# Selected configuration interaction with a rigorous bound on everything left out: one N=O bond and one lone pair of the molecule N=CN=O

The molecule CH₂N₂O (SMILES N=CN=O, with its heavy atoms numbered from the left). Bond lengths in Å: N3–O 1.21. We keep 6 electrons in 5 localized RHF/6-31G orbitals, and freeze the other 24. Filled in the mean field: 1 = σ(N3–O), 2 = sp(N3), 3 = π(N3–O). Empty: 4 = π*(N3–O), 5 = σ*(N3–O). The exchange integrals (pq|pq) listed below are rounded up, to keep the repulsion positive.

H = Σ h_pq E_pq + ½ Σ (pq|rs) (E_pq E_rs − δ_qr E_ps), where E_pq = a†_p↑ a_q↑ + a†_p↓ a_q↓. It is defined by these rounded integrals, in units of 10 millihartree, with h_pq = h_qp and (pq|rs) = (qp|rs) = (rs|pq). Any others are zero.
h11 = −443, h22 = −329, h33 = −323, h44 = −305, h55 = −294, h12 = −15, h15 = −13, h23 = −1, h25 = −10, h34 = −16
(11|11) = 89, (11|22) = 53, (11|33) = 62, (11|44) = 62, (11|55) = 80, (22|22) = 77, (22|33) = 45, (22|44) = 54, (22|55) = 54, (33|33) = 56, (33|44) = 56, (33|55) = 60, (44|44) = 61, (44|55) = 62, (55|55) = 78
(12|12) = 3, (13|13) = 7, (14|14) = 3, (15|15) = 21, (23|23) = 3, (24|24) = 5, (25|25) = 4, (34|34) = 19, (35|35) = 4, (45|45) = 5
(11|15) = −3, (11|25) = 4, (11|34) = −2, (22|12) = 3, (22|15) = 13, (22|34) = 15, (33|15) = −4, (33|25) = 2, (33|34) = −6, (44|12) = 1, (44|15) = 2, (44|25) = 1, (44|34) = 2, (55|15) = −2, (55|25) = 3, (55|34) = −2
(12|15) = 2, (12|25) = 2, (12|34) = 1, (13|23) = 1, (13|24) = 2, (13|45) = 5, (14|23) = 1, (14|24) = 1, (14|35) = 3, (14|45) = 1, (15|25) = −2, (15|34) = 15, (23|24) = 3, (23|35) = 1, (23|45) = 1, (24|35) = 1, (24|45) = 2, (25|34) = −2

Proved bounds are rounded outwards, and the gaps between them come from the printed numbers. Means, estimates and other approximate numbers below are rounded one at a time, so a list of them can miss its exact total in the last digit, and one that shows as zero may just be small.

Let E be the lowest energy of 6 electrons with total spin 0. Diagonalizing H among a few configurations gives an upper bound, and second-order perturbation theory estimates what the others add. The aim is to turn that estimate into a lower bound, without using any matrix element between two of the others. Write n1 = E_11, T12 = E_12 + E_21 and so on.

## A cheap bound that depends only on the occupations

Let δn = n − (2, 2, 2, 0, 0), and let X_pq be δn_p for p = q and T_pq for p < q. Let W = ½ Σ (pq|rs) X_pq X_rs, summed over p ≤ q and r ≤ s. Then H − W is a one-electron operator, which is h plus the mean field's Hartree potential, less its Hartree energy and the self-interaction ½ Σ (pr|rq) E_pq:
H − W = −1410 − 96.5 δn1 − 25 δn2 − 41.5 δn3 − 7.5 δn4 + 38 δn5 − 10.5 T12 − T23 − 2 T25 − 1.5 T34
Completing the square on each T in W leaves a screened repulsion between the δn alone. Rounded, with its diagonal lowered until an exact Cholesky factorization shows that W − W′ is a sum of squares, it is
W′ = 41 δn1² + 31 δn2² + 26 δn3² + 29.5 δn4² + 36.5 δn5² + 54 δn1 δn2 + 59 δn1 δn3 + 61 δn1 δn4 + 75 δn1 δn5 + 49 δn2 δn3 + 52 δn2 δn4 + 55 δn2 δn5 + 56 δn3 δn4 + 58 δn3 δn5 + 61 δn4 δn5
Squaring a_p ± a_q and its adjoint shows that ±T_pq is at most n_p + n_q, at most 4 − n_p − n_q, and so at most 2. Bound each T in H − W by the first of these if the mean field puts fewer than two electrons in p and q, by the second if it puts more, and otherwise by 2. Then H ≥ M, where
M = −1417 − 86 δn1 − 13.5 δn2 − 40.5 δn3 − 7.5 δn4 + 38 δn5 + W′

From here on, write the occupations in a row, and measure energies from that of the mean-field determinant 22200, which is −1354. M is −63 there, so it is a poor bound by itself. But it is positive for most occupations, and only five of the 45 ways to occupy the orbitals with this spin have M ≤ 0:
22200: −63, 22110: −30.5, 21210: −48.5, 21120: −16, 20220: −17

## Completing the square on the coupling

Let P project on some chosen occupations, with all their spin couplings, and Q on the rest. Take an energy L below the M of all the rest, and let D = Q (M − L) Q and C = Q H P. Then
H − L = (D + C)† D⁻¹ (D + C) + Q (H − M) Q + [P (H − L) P − C† D⁻¹ C].
The first two terms are nonnegative, so E ≥ L whenever the small matrix in brackets is. That matrix is second-order perturbation theory, with M in its denominators in place of the true energies. In each round below, the matrix in brackets was checked to be positive in exact arithmetic, and the upper bound, which is the lowest eigenvalue of PHP rounded up, was checked too. We stop if the two bounds differ by less than 1 millihartree plus 12% of the upper bound's size. Start with P as the occupations just listed.

## Round 1

P has five states. The upper bound is −0.36, and the highest L that works is −24.90. The lowest eigenvector x of the matrix in brackets has its main weights of about 0.97 on 22200 and 0.03 on 22110.
For the main occupations outside P, the table shows the length v of the part of Hx that has them, the mean energy H̄ of that part, and how much it lowers the energy of x in perturbation theory and in the bound. The table has up to ten of them, those for which its last column is largest.

| occupations | v | H̄ | M | v²/(H̄ − L) | v²/(M − L) |
| --- | --- | --- | --- | --- | --- |
| 22020 | 20.84 | 81.0 | 1 | 4.10 | 16.77 |
| 22002 | 3.94 | 158.0 | 112 | 0.08 | 0.11 |
| 21201 | 2.28 | 81.0 | 1 | 0.05 | 0.20 |
| 21111 | 5.81 | 128.9 | 33.5 | 0.22 | 0.58 |
| 20202 | 3.87 | 201.0 | 90 | 0.07 | 0.13 |
| 12201 | 4.20 | 161.0 | 63.5 | 0.09 | 0.20 |
| 12111 | 28.42 | 217.0 | 97 | 3.34 | 6.63 |
| 12021 | 4.53 | 241.0 | 129.5 | 0.08 | 0.13 |
| 02220 | 2.91 | 200.0 | 132 | 0.04 | 0.05 |
| 02202 | 20.70 | 287.0 | 195 | 1.37 | 1.95 |

Summed over everything outside P, with unrounded values, the energy of x is lowered by about 9.52 in perturbation theory and by 26.87 in the bound.
In the table, the difference is largest for 22020 and 12111, so move those into P.

## Round 2

P has eight states. The upper bound is −6.78, and the highest L that works is −9.87. The lowest eigenvector x of the matrix in brackets has its main weights of about 0.95 on 22200 and 0.03 on 22020.

| occupations | v | H̄ | M | v²/(H̄ − L) | v²/(M − L) |
| --- | --- | --- | --- | --- | --- |
| 22002 | 3.87 | 158.0 | 112 | 0.09 | 0.12 |
| 21201 | 1.58 | 81.0 | 1 | 0.03 | 0.23 |
| 21111 | 4.95 | 129.4 | 33.5 | 0.18 | 0.56 |
| 20202 | 3.64 | 201.0 | 90 | 0.06 | 0.13 |
| 12021 | 3.19 | 241.0 | 129.5 | 0.04 | 0.07 |
| 11202 | 2.37 | 217.0 | 124.5 | 0.02 | 0.04 |
| 10221 | 1.97 | 238.0 | 107.5 | 0.02 | 0.03 |
| 02220 | 2.36 | 200.0 | 132 | 0.03 | 0.04 |
| 02202 | 18.44 | 287.0 | 195 | 1.15 | 1.66 |
| 02022 | 6.70 | 366.0 | 263 | 0.12 | 0.16 |

Summed over everything outside P, with unrounded values, the energy of x is lowered by about 1.75 in perturbation theory and by 3.09 in the bound.
In the table, the difference is largest for 21201, 21111 and 02202, so move those into P.

## Round 3

P has twelve states. The upper bound is −8.16, and the highest L that works is −8.87. The lowest eigenvector x of the matrix in brackets has its main weights of about 0.94 on 22200 and 0.04 on 22020.

Summed over everything outside P, with unrounded values, the energy of x is lowered by about 0.46 in perturbation theory and by 0.74 in the bound.
The two bounds are now close, so stop here.

## Result

So −1362.87 ≤ E ≤ −1362.16 is proved for this Hamiltonian. The window is 0.71 wide (about 7.1 millihartree), against the 8.16 by which the upper bound lies below the mean-field determinant. Diagonalizing in floating point gives E ≈ −1362.61, which isn't part of the proof.

# The same method for 6 electrons in 5 orbitals of formaldehyde oxide

Formaldehyde oxide (CH₂O₂, SMILES C=[O+][O-], with its heavy atoms numbered from the left). Bond lengths in Å: C–O2 1.25; C–H4 1.08. We keep 6 electrons in 5 localized RHF/cc-pVDZ orbitals, and freeze the other 18. Filled in the mean field: 1 = σ(C–H4), 2 = π(C–O2), 3 = σ(C–O2). Empty: 4 = π*(C–O2), 5 = σ*(C–H4). The exchange integrals (pq|pq) listed below are rounded up, to keep the repulsion positive.

H = Σ h_pq E_pq + ½ Σ (pq|rs) (E_pq E_rs − δ_qr E_ps), where E_pq = a†_p↑ a_q↑ + a†_p↓ a_q↓. It is defined by these rounded integrals, in units of 5 millihartree, with h_pq = h_qp and (pq|rs) = (qp|rs) = (rs|pq). Any others are zero.
h11 = −600, h22 = −631, h33 = −843, h44 = −533, h55 = −416, h13 = −20, h15 = −67, h24 = 23, h35 = 2
(11|11) = 144, (11|22) = 70, (11|33) = 81, (11|44) = 86, (11|55) = 129, (22|22) = 121, (22|33) = 130, (22|44) = 102, (22|55) = 70, (33|33) = 184, (33|44) = 110, (33|55) = 82, (44|44) = 103, (44|55) = 84, (55|55) = 128
(12|12) = 3, (13|13) = 2, (14|14) = 7, (15|15) = 31, (23|23) = 16, (24|24) = 30, (25|25) = 2, (34|34) = 5, (35|35) = 3, (45|45) = 5
(11|13) = 2, (11|15) = 3, (11|24) = 18, (11|35) = 4, (22|15) = 14, (22|24) = −23, (22|35) = −2, (33|15) = 20, (33|24) = −18, (33|35) = −4, (44|13) = 1, (44|15) = 19, (44|24) = −2, (44|35) = −1, (55|13) = 1, (55|15) = −2, (55|24) = 16, (55|35) = 3
(12|14) = 4, (12|23) = 2, (12|25) = 2, (12|34) = 1, (12|45) = 3, (13|15) = 2, (13|24) = 2, (13|35) = 2, (14|23) = 3, (14|25) = 2, (14|34) = 1, (14|45) = 4, (15|24) = 6, (15|35) = −1, (23|25) = 1, (23|34) = −3, (23|45) = 2, (24|35) = 1, (25|34) = 1, (25|45) = 2, (34|45) = 1

Let E be the lowest energy of 6 electrons with total spin 0.

## A cheap bound that depends only on the occupations

Let δn = n − (2, 2, 2, 0, 0), and let X_pq be δn_p for p = q and T_pq for p < q. Let W = ½ Σ (pq|rs) X_pq X_rs, summed over p ≤ q and r ≤ s. Then H − W is a one-electron operator, which is h plus the mean field's Hartree potential, less its Hartree energy and the self-interaction ½ Σ (pr|rq) E_pq:
H − W = −2695 − 103.5 δn1 − 75 δn2 − 158 δn3 − 12 δn4 + 61.5 δn5 − 18 T13 + 2.5 T15 − 12 T24 − 3.5 T35
Completing the square on each T in W leaves a screened repulsion between the δn alone. Rounded, with its diagonal lowered until an exact Cholesky factorization shows that W − W′ is a sum of squares, it is
W′ = 61.5 δn1² + 44.5 δn2² + 72.5 δn3² + 44.5 δn4² + 56 δn5² + 88 δn1 δn2 + 101 δn1 δn3 + 88 δn1 δn4 + 112 δn1 δn5 + 98 δn2 δn3 + 88 δn2 δn4 + 89 δn2 δn5 + 93 δn3 δn4 + 103 δn3 δn5 + 89 δn4 δn5
Squaring a_p ± a_q and its adjoint shows that ±T_pq is at most n_p + n_q, at most 4 − n_p − n_q, and so at most 2. Bound each T in H − W by the first of these if the mean field puts fewer than two electrons in p and q, by the second if it puts more, and otherwise by 2. Then H ≥ M, where
M = −2731 − 85.5 δn1 − 75 δn2 − 140 δn3 − 12 δn4 + 61.5 δn5 + W′

From here on, write the occupations in a row, and measure energies from that of the mean-field determinant 22200, which is −2617. M is −114 there, so it is a poor bound by itself. But it is positive for most occupations, and only three of the 45 ways to occupy the orbitals with this spin have M ≤ 0:
22200: −114, 21210: −50, 12210: −22.5

## Completing the square on the coupling

In each round below, the matrix in brackets was checked to be positive in exact arithmetic, and the upper bound, which is the lowest eigenvalue of PHP rounded up, was checked too. Start with P as the occupations just listed.

## Round 1

P has three states. The upper bound is −0.01, and the highest L that works is −29.17. The lowest eigenvector x of the matrix in brackets has its main weights of about 0.97 on 22200 and 0.03 on 21210.

| occupations | v | H̄ | M | v²/(H̄ − L) | v²/(M − L) |
| --- | --- | --- | --- | --- | --- |
| 22020 | 5.67 | 409.0 | 238 | 0.07 | 0.12 |
| 22002 | 2.95 | 720.0 | 391 | 0.01 | 0.02 |
| 21111 | 1.97 | 406.0 | 182 | 0.01 | 0.02 |
| 20220 | 34.54 | 176.0 | 16 | 5.81 | 26.41 |
| 20202 | 2.47 | 451.0 | 205 | 0.01 | 0.03 |
| 12201 | 1.59 | 202.0 | 38.5 | 0.01 | 0.04 |
| 11211 | 11.50 | 296.2 | 102.5 | 0.41 | 1.00 |
| 02220 | 5.89 | 277.0 | 105 | 0.11 | 0.26 |
| 02202 | 30.51 | 356.0 | 202 | 2.42 | 4.03 |
| 01212 | 5.49 | 461.0 | 266 | 0.06 | 0.10 |

Summed over everything outside P, with unrounded values, the energy of x is lowered by about 8.95 in perturbation theory and by 32.06 in the bound.
In the table, the difference is largest for 20220, so move that into P.

## Round 2

P has four states. The upper bound is −5.30, and the highest L that works is −11.04. The lowest eigenvector x of the matrix in brackets has its main weights of about 0.97 on 22200 and 0.03 on 20220.

| occupations | v | H̄ | M | v²/(H̄ − L) | v²/(M − L) |
| --- | --- | --- | --- | --- | --- |
| 22101 | 1.39 | 289.0 | 113 | 0.01 | 0.02 |
| 22020 | 2.52 | 409.0 | 238 | 0.02 | 0.03 |
| 22002 | 2.95 | 720.0 | 391 | 0.01 | 0.02 |
| 21111 | 2.48 | 400.8 | 182 | 0.01 | 0.03 |
| 11211 | 9.73 | 286.3 | 102.5 | 0.32 | 0.83 |
| 10221 | 1.32 | 375.0 | 168.5 | 0.00 | 0.01 |
| 02220 | 6.09 | 277.0 | 105 | 0.13 | 0.32 |
| 02202 | 30.53 | 356.0 | 202 | 2.54 | 4.38 |
| 01212 | 1.70 | 461.0 | 266 | 0.01 | 0.01 |
| 00222 | 5.11 | 526.0 | 332 | 0.05 | 0.08 |

Summed over everything outside P, with unrounded values, the energy of x is lowered by about 3.11 in perturbation theory and by 5.74 in the bound.
In the table, the difference is largest for 11211 and 02202, so move those into P.

## Round 3

P has seven states. The upper bound is −8.16, and the highest L that works is −8.86. The lowest eigenvector x of the matrix in brackets has its main weights of about 0.96 on 22200 and 0.03 on 20220.

Summed over everything outside P, with unrounded values, the energy of x is lowered by about 0.34 in perturbation theory and by 0.70 in the bound.
The two bounds are now close, so stop here.

## Result

So −2625.86 ≤ E ≤ −2625.16 is proved for this Hamiltonian. The window is 0.70 wide (about 3.5 millihartree), against the 8.16 by which the upper bound lies below the mean-field determinant. Diagonalizing in floating point gives E ≈ −2625.52, which isn't part of the proof.

# The same method for 6 electrons in 5 orbitals of formaldehyde oxide with its C–O2 bond stretched to 1.45 Å

Formaldehyde oxide (CH₂O₂, SMILES C=[O+][O-], with its heavy atoms numbered from the left), with its C–O2 bond stretched from 1.25 to 1.45 Å. Bond lengths in Å: O2–O3 1.29; C–H4 1.08. We keep 6 electrons in 5 localized RHF/cc-pVDZ orbitals, and freeze the other 18. Filled in the mean field: 1 = σ(C–H4), 2 = π(C–O2), 3 = σ(C–O2). Empty: 4 = π*(C–O2–O3), 5 = σ*(C–H4). The exchange integrals (pq|pq) listed below are rounded up, to keep the repulsion positive.

H = Σ h_pq E_pq + ½ Σ (pq|rs) (E_pq E_rs − δ_qr E_ps), where E_pq = a†_p↑ a_q↑ + a†_p↓ a_q↓. It is defined by these rounded integrals, in units of 5 millihartree, with h_pq = h_qp and (pq|rs) = (qp|rs) = (rs|pq). Any others are zero.
h11 = −584, h22 = −588, h33 = −751, h44 = −504, h55 = −396, h13 = −25, h15 = −59, h24 = 26, h35 = 3
(11|11) = 144, (11|22) = 65, (11|33) = 76, (11|44) = 82, (11|55) = 129, (22|22) = 115, (22|33) = 120, (22|44) = 94, (22|55) = 64, (33|33) = 165, (33|44) = 100, (33|55) = 76, (44|44) = 96, (44|55) = 79, (55|55) = 128
(12|12) = 3, (13|13) = 3, (14|14) = 7, (15|15) = 31, (23|23) = 13, (24|24) = 29, (25|25) = 2, (34|34) = 4, (35|35) = 3, (45|45) = 4
(11|15) = 4, (11|24) = 18, (11|35) = 5, (22|13) = 2, (22|15) = 12, (22|24) = −24, (22|35) = −3, (33|13) = 4, (33|15) = 17, (33|24) = −18, (33|35) = −4, (44|13) = 2, (44|15) = 17, (44|24) = −2, (44|35) = −1, (55|15) = −2, (55|24) = 16, (55|35) = 4
(12|14) = 4, (12|23) = 1, (12|25) = 1, (12|34) = 1, (12|45) = 2, (13|15) = 3, (13|24) = 1, (13|35) = 1, (14|23) = 3, (14|25) = 2, (14|34) = 1, (14|45) = 4, (15|24) = 5, (15|35) = −2, (23|34) = −2, (23|45) = 2, (24|35) = 2, (25|34) = 1, (25|45) = 2, (34|45) = 1

Let E be the lowest energy of 6 electrons with total spin 0.

## A cheap bound that depends only on the occupations

Let δn = n − (2, 2, 2, 0, 0), and let X_pq be δn_p for p = q and T_pq for p < q. Let W = ½ Σ (pq|rs) X_pq X_rs, summed over p ≤ q and r ≤ s. Then H − W is a one-electron operator, which is h plus the mean field's Hartree potential, less its Hartree energy and the self-interaction ½ Σ (pr|rq) E_pq:
H − W = −2492 − 108 δn1 − 69 δn2 − 123 δn3 − 22 δn4 + 58 δn5 − 15 T13 + 3 T15 − 11 T24 − 3 T35
Completing the square on each T in W leaves a screened repulsion between the δn alone. Rounded, with its diagonal lowered until an exact Cholesky factorization shows that W − W′ is a sum of squares, it is
W′ = 62 δn1² + 42.5 δn2² + 67 δn3² + 42.5 δn4² + 57 δn5² + 81 δn1 δn2 + 92 δn1 δn3 + 82 δn1 δn4 + 114 δn1 δn5 + 92 δn2 δn3 + 83 δn2 δn4 + 81 δn2 δn5 + 87 δn3 δn4 + 92 δn3 δn5 + 83 δn4 δn5
Squaring a_p ± a_q and its adjoint shows that ±T_pq is at most n_p + n_q, at most 4 − n_p − n_q, and so at most 2. Bound each T in H − W by the first of these if the mean field puts fewer than two electrons in p and q, by the second if it puts more, and otherwise by 2. Then H ≥ M, where
M = −2526 − 93 δn1 − 69 δn2 − 108 δn3 − 22 δn4 + 58 δn5 + W′

From here on, write the occupations in a row, and measure energies from that of the mean-field determinant 22200, which is −2416. M is −110 there, so it is a poor bound by itself. But it is positive for most occupations, and only five of the 45 ways to occupy the orbitals with this spin have M ≤ 0:
22200: −110, 22110: −1.5, 21210: −61, 20220: −8, 12210: −16.5

## Completing the square on the coupling

In each round below, the matrix in brackets was checked to be positive in exact arithmetic, and the upper bound, which is the lowest eigenvalue of PHP rounded up, was checked too. Start with P as the occupations just listed.

## Round 1

P has five states. The upper bound is −5.88, and the highest L that works is −11.24. The lowest eigenvector x of the matrix in brackets has its main weights of about 0.96 on 22200 and 0.04 on 20220.

| occupations | v | H̄ | M | v²/(H̄ − L) | v²/(M − L) |
| --- | --- | --- | --- | --- | --- |
| 22020 | 1.60 | 305.0 | 152 | 0.01 | 0.02 |
| 22002 | 2.94 | 627.0 | 350 | 0.01 | 0.02 |
| 21111 | 3.64 | 357.4 | 144 | 0.04 | 0.09 |
| 12201 | 1.92 | 203.0 | 46 | 0.02 | 0.06 |
| 12102 | 2.77 | 417.0 | 244 | 0.02 | 0.03 |
| 11211 | 7.97 | 261.1 | 96 | 0.23 | 0.59 |
| 10221 | 1.65 | 348.0 | 150 | 0.01 | 0.02 |
| 02220 | 5.90 | 270.0 | 122 | 0.12 | 0.26 |
| 02202 | 30.35 | 358.0 | 212 | 2.49 | 4.13 |
| 00222 | 5.98 | 501.0 | 318 | 0.07 | 0.11 |

Summed over everything outside P, with unrounded values, the energy of x is lowered by about 3.04 in perturbation theory and by 5.36 in the bound.
In the table, the difference is largest for 11211 and 02202, so move those into P.

## Round 2

P has eight states. The upper bound is −8.62, and the highest L that works is −9.48. The lowest eigenvector x of the matrix in brackets has its main weights of about 0.95 on 22200 and 0.04 on 20220.

Summed over everything outside P, with unrounded values, the energy of x is lowered by about 0.43 in perturbation theory and by 0.86 in the bound.
The two bounds are now close, so stop here.

## Result

So −2425.48 ≤ E ≤ −2424.62 is proved for this Hamiltonian. The window is 0.86 wide (about 4.3 millihartree), against the 8.62 by which the upper bound lies below the mean-field determinant. Diagonalizing in floating point gives E ≈ −2425.06, which isn't part of the proof.

# The same method for 6 electrons in 5 orbitals of formaldehyde oxide with its C–O2 bond stretched to 2.05 Å

Formaldehyde oxide (CH₂O₂, SMILES C=[O+][O-], with its heavy atoms numbered from the left), with its C–O2 bond stretched from 1.25 to 2.05 Å. Bond lengths in Å: C–H4 1.08. We keep 6 electrons in 5 localized RHF/cc-pVDZ orbitals, and freeze the other 18. Filled in the mean field: 1 = σ(C–H4), 2 = p(O2), 3 = sp(C). Empty: 4 = p(C), 5 = σ*(C–H4). The exchange integrals (pq|pq) listed below are rounded up, to keep the repulsion positive.

H = Σ h_pq E_pq + ½ Σ (pq|rs) (E_pq E_rs − δ_qr E_ps), where E_pq = a†_p↑ a_q↑ + a†_p↓ a_q↓. It is defined by these rounded integrals, in millihartree, with h_pq = h_qp and (pq|rs) = (qp|rs) = (rs|pq). Any others are zero.
h11 = −2699, h22 = −2469, h33 = −2607, h44 = −2346, h55 = −1807, h13 = −164, h15 = −235, h24 = −2, h35 = −39
(11|11) = 709, (11|22) = 208, (11|33) = 419, (11|44) = 497, (11|55) = 639, (22|22) = 809, (22|33) = 344, (22|44) = 252, (22|55) = 210, (33|33) = 599, (33|44) = 513, (33|55) = 425, (44|44) = 606, (44|55) = 484, (55|55) = 633
(12|12) = 1, (13|13) = 22, (14|14) = 41, (15|15) = 152, (23|23) = 6, (24|24) = 10, (25|25) = 1, (34|34) = 61, (35|35) = 27, (45|45) = 28
(11|13) = 28, (11|15) = 7, (11|24) = 22, (11|35) = 35, (22|13) = −5, (22|15) = 26, (22|24) = −61, (22|35) = −9, (33|13) = 23, (33|15) = 98, (33|24) = 15, (33|35) = −3, (44|13) = 23, (44|15) = 116, (44|24) = 28, (44|35) = 6, (55|13) = 20, (55|15) = −11, (55|24) = 21, (55|35) = 26
(12|14) = 2, (12|23) = −1, (12|34) = 1, (12|45) = 2, (13|15) = 11, (13|24) = 3, (13|35) = 19, (14|23) = 3, (14|25) = 2, (14|34) = 26, (14|45) = 29, (15|24) = 6, (15|35) = −6, (23|34) = 9, (23|45) = 2, (24|35) = 1, (25|34) = 1, (25|45) = 2, (34|45) = 19

Let E be the lowest energy of 6 electrons with total spin 0.

## A cheap bound that depends only on the occupations

Let δn = n − (2, 2, 2, 0, 0), and let X_pq be δn_p for p = q and T_pq for p < q. Let W = ½ Σ (pq|rs) X_pq X_rs, summed over p ≤ q and r ≤ s. Then H − W is a one-electron operator, which is h plus the mean field's Hartree potential, less its Hartree energy and the self-interaction ½ Σ (pr|rq) E_pq:
H − W = −9899 − 489.5 δn1 − 160.5 δn2 − 240.5 δn3 − 195 δn4 + 320.5 δn5 − 107 T13 + 5 T15 − 40 T24 − 19.5 T35
Completing the square on each T in W leaves a screened repulsion between the δn alone. Rounded, with its diagonal lowered until an exact Cholesky factorization shows that W − W′ is a sum of squares, it is
W′ = 309.5 δn1² + 198 δn2² + 248 δn3² + 228.5 δn4² + 282 δn5² + 347 δn1 δn2 + 393 δn1 δn3 + 431 δn1 δn4 + 564 δn1 δn5 + 379 δn2 δn3 + 377 δn2 δn4 + 350 δn2 δn5 + 406 δn3 δn4 + 411 δn3 δn5 + 435 δn4 δn5
Squaring a_p ± a_q and its adjoint shows that ±T_pq is at most n_p + n_q, at most 4 − n_p − n_q, and so at most 2. Bound each T in H − W by the first of these if the mean field puts fewer than two electrons in p and q, by the second if it puts more, and otherwise by 2. Then H ≥ M, where
M = −10028 − 382.5 δn1 − 160.5 δn2 − 133.5 δn3 − 195 δn4 + 320.5 δn5 + W′

From here on, write the occupations in a row, and measure energies from that of the mean-field determinant 22200, which is −9607. M is −421 there, so it is a poor bound by itself. But it is positive for most occupations, and only nine of the 45 ways to occupy the orbitals with this spin have M ≤ 0:
22200: −421, 22110: −412, 22020: −262, 21210: −406, 21120: −344, 20220: −292, 12210: −126.5, 12120: −104.5, 11220: −115.5

## Completing the square on the coupling

In each round below, the matrix in brackets was checked to be positive in exact arithmetic, and the upper bound, which is the lowest eigenvalue of PHP rounded up, was checked too. Start with P as the occupations just listed.

## Round 1

P has nine states. The upper bound is −8.8, and the highest L that works is −33.7. The lowest eigenvector x of the matrix in brackets has its main weights of about 0.98 on 22200 and 0.02 on 22020.

| occupations | v | H̄ | M | v²/(H̄ − L) | v²/(M − L) |
| --- | --- | --- | --- | --- | --- |
| 22101 | 4.8 | 700 | 152 | 0.0 | 0.1 |
| 22002 | 22.9 | 1728 | 963 | 0.3 | 0.5 |
| 21111 | 2.5 | 1209 | 225 | 0.0 | 0.0 |
| 12102 | 8.2 | 1516 | 864.5 | 0.0 | 0.1 |
| 12021 | 5.1 | 1392 | 440.5 | 0.0 | 0.1 |
| 11211 | 11.1 | 1339 | 325.5 | 0.1 | 0.3 |
| 02220 | 38.9 | 1059 | 382 | 1.4 | 3.6 |
| 02202 | 150.6 | 1730 | 1095 | 12.9 | 20.1 |
| 02121 | 3.1 | 1424 | 671 | 0.0 | 0.0 |
| 02022 | 20.6 | 2117 | 1198 | 0.2 | 0.3 |

Summed over everything outside P, with unrounded values, the energy of x is lowered by about 14.9 in perturbation theory and by 25.3 in the bound.
In the table, the difference is largest for 02220 and 02202, so move those into P.

## Round 2

P has eleven states. The upper bound is −22.7, and the highest L that works is −24.9. The lowest eigenvector x of the matrix in brackets has its main weights of about 0.97 on 22200 and 0.02 on 22020.

Summed over everything outside P, with unrounded values, the energy of x is lowered by about 1.1 in perturbation theory and by 2.1 in the bound.
The two bounds are now close, so stop here.

## Result

So −9631.9 ≤ E ≤ −9629.7 is proved for this Hamiltonian. The window is 2.2 millihartree wide, against the 22.7 by which the upper bound lies below the mean-field determinant. Diagonalizing in floating point gives E ≈ −9630.9, which isn't part of the proof.